Magnetization steps of spins 1/2 on a 10-site fragment of the body-centred cubic lattice

All 10 sites have spin s = 1/2. H = Σ J Sᵢ·Sⱼ over 16 bonds:
J = 1 on 1–6, 1–7, 2–6, 2–8, 3–6, 3–7, 3–8, 3–9, 4–7, 4–9, 5–8, 5–9, 6–10, 7–10, 8–10, 9–10
Bound the lowest energy E(S) of each total spin. With M the total Sᶻ, which M are provably the ground state's in H − hM?

Bounds on E(S) are rounded outwards (lower ones down, upper ones up), and the largest ε is rounded up. Gaps, steps and percentages come from the printed numbers.

The polarized state has E(5) = 16×0.25 = 4. A magnon Σ uᵢS⁻ᵢ lowers this by ε if εuᵢ = Σⱼ J sⱼ(uᵢ − uⱼ). Here Σⱼ J sⱼ is 1 on {1,2,4,5} and 2 on {3,6…10}, which leads to ε(ε − 1)(ε − 2)²(ε² − 3ε + 3/2)²(ε² − 5ε + 5) = 0. The largest ε is the top root of ε² − 5ε + 5, just under 3.6181. Magnons are bosons whose hard cores and SᶻSᶻ repulsion (J > 0) only raise the energy, so E(5 − k) ≥ 4 − 3.6181k, and ε is the saturation field.

For S = 2, split H − 2M into solvable pieces and their symmetry images, whose minima add up to a lower bound. S(A) sums the spins on the sites A, and a ⊗ b → c gives the sizes of two spins and of their sum. M′ is a piece's own M:
  (4/9) S₆·S(1,2) − (2/3)M′ is least at 1/2 ⊗ 1 → 1/2: (4/9)×(−1) − (2/3)×(1/2) = −7/9; likewise S₇·S(1,4), S₈·S(2,5) and S₉·S(4,5)
  (1/6) S(1,3)·S(6,7) − (1/6)M′ is least at 1 ⊗ 1 → 0: (1/6)×(−2) − (1/6)×0 = −1/3 [8 images]
  (2/9) S(3,10)·S(6,7,8,9) is least at 1 ⊗ 2 → 1: (2/9)×(−3) = −2/3
  (2/9) S(6,7)·S(1,3,10) − (1/3)M′ is least at 1 ⊗ 3/2 → 1/2: (2/9)×(−5/2) − (1/3)×(1/2) = −13/18; likewise S(6,8)·S(2,3,10), S(7,9)·S(3,4,10) and S(8,9)·S(3,5,10)
Bonds in several pieces get their full J: 4/9 + 2/9 + 2×1/6 = 1 on 1–6; 3×2/9 + 2×1/6 = 1 on 3–6 (and bonds equivalent by symmetry). The pieces' fields total 2×2/3 + 1/3 + 2×1/6 = 2 on 1, 2, 4, 5; 4×1/3 + 4×1/6 = 2 on 3, 10; 2/3 + 2×1/3 + 4×1/6 = 2 on 6, 7, 8, 9. The sum is −4×7/9 − 8×1/3 − 2/3 − 4×13/18 = −28/3, so at M = S, E(S) ≥ −28/3 + 2S.

A moment bound minimizes ⟨H⟩ requiring only ⟨O†O⟩ ≥ 0 for spin polynomials O of a given degree (at degree 3, scalars and vectors on connected sites), and that S² acts as S(S+1) in the moments used. From degree 2 it also uses two facts about a sector's lowest state: ⟨[H, Sᵢ·Sⱼ×Sₖ]⟩ = 0, and ⟨[O, [H, O]]⟩ ≥ 0 for O = Σ c Sᵢ·Sⱼ. At S = 2 the sizes are 9 (<0.1 s), 80 (0.1 s) and 239 (0.2 s) moments. Certified bounds on E(S), with the pieces retuned for each S:
S | multiplets | magnons ≥ | pieces ≥ | degree 1 ≥ | degree 2 ≥ | degree 3 ≥ | trial ≤
4 | 9 | 0.381 | 0.285 | −6.673 | 0.381 | 0.381 | 0.382
3 | 35 | −3.237 | −2.858 | −9.199 | −2.386 | −2.363 | −2.361
2 | 75 | −6.855 | −5.334 | −11.071 | −4.448 | −4.412 | −4.405
1 | 90 | −10.473 | −6.000 | −11.546 | −5.810 | −5.801 | −5.798
0 | 42 | −14.091 | −6.000 | −9.468 | −5.056 | −4.996 | −4.984

Relative to the spectrum's width, about 4 + 5.798 = 9.798, the worst gaps to the trial energies are 93% for magnons (at S = 0), 10% for pieces (at S = 0), 72% for degree 1 (at S = 4), 0.73% for degree 2 (at S = 0) and 0.12% for degree 3 (at S = 0).

M = S is lowest wherever its trial energy − hS is below the lower bound − hS′ of every other spin S′. That proves these steps below saturation:
  M = 1 between h = 0 and −4.412 + 5.798 = 1.386
  M = 2 between h = −4.405 + 5.801 = 1.396 and −2.363 + 4.405 = 2.042
  M = 3 between h = −2.361 + 4.412 = 2.051 and 0.381 + 2.361 = 2.742
  M = 4 between h = 0.382 + 2.363 = 2.745 and 4 − 0.382 = 3.618
The widest of these, at 1/5 of the full M, spans 38% of the saturation field. With the upper and lower bounds swapped, the same test shows that S = 0 is never lowest at any h ≥ 0. The graph is bipartite, so Lieb–Mattis gives S = 1 at h = 0 without any numerics.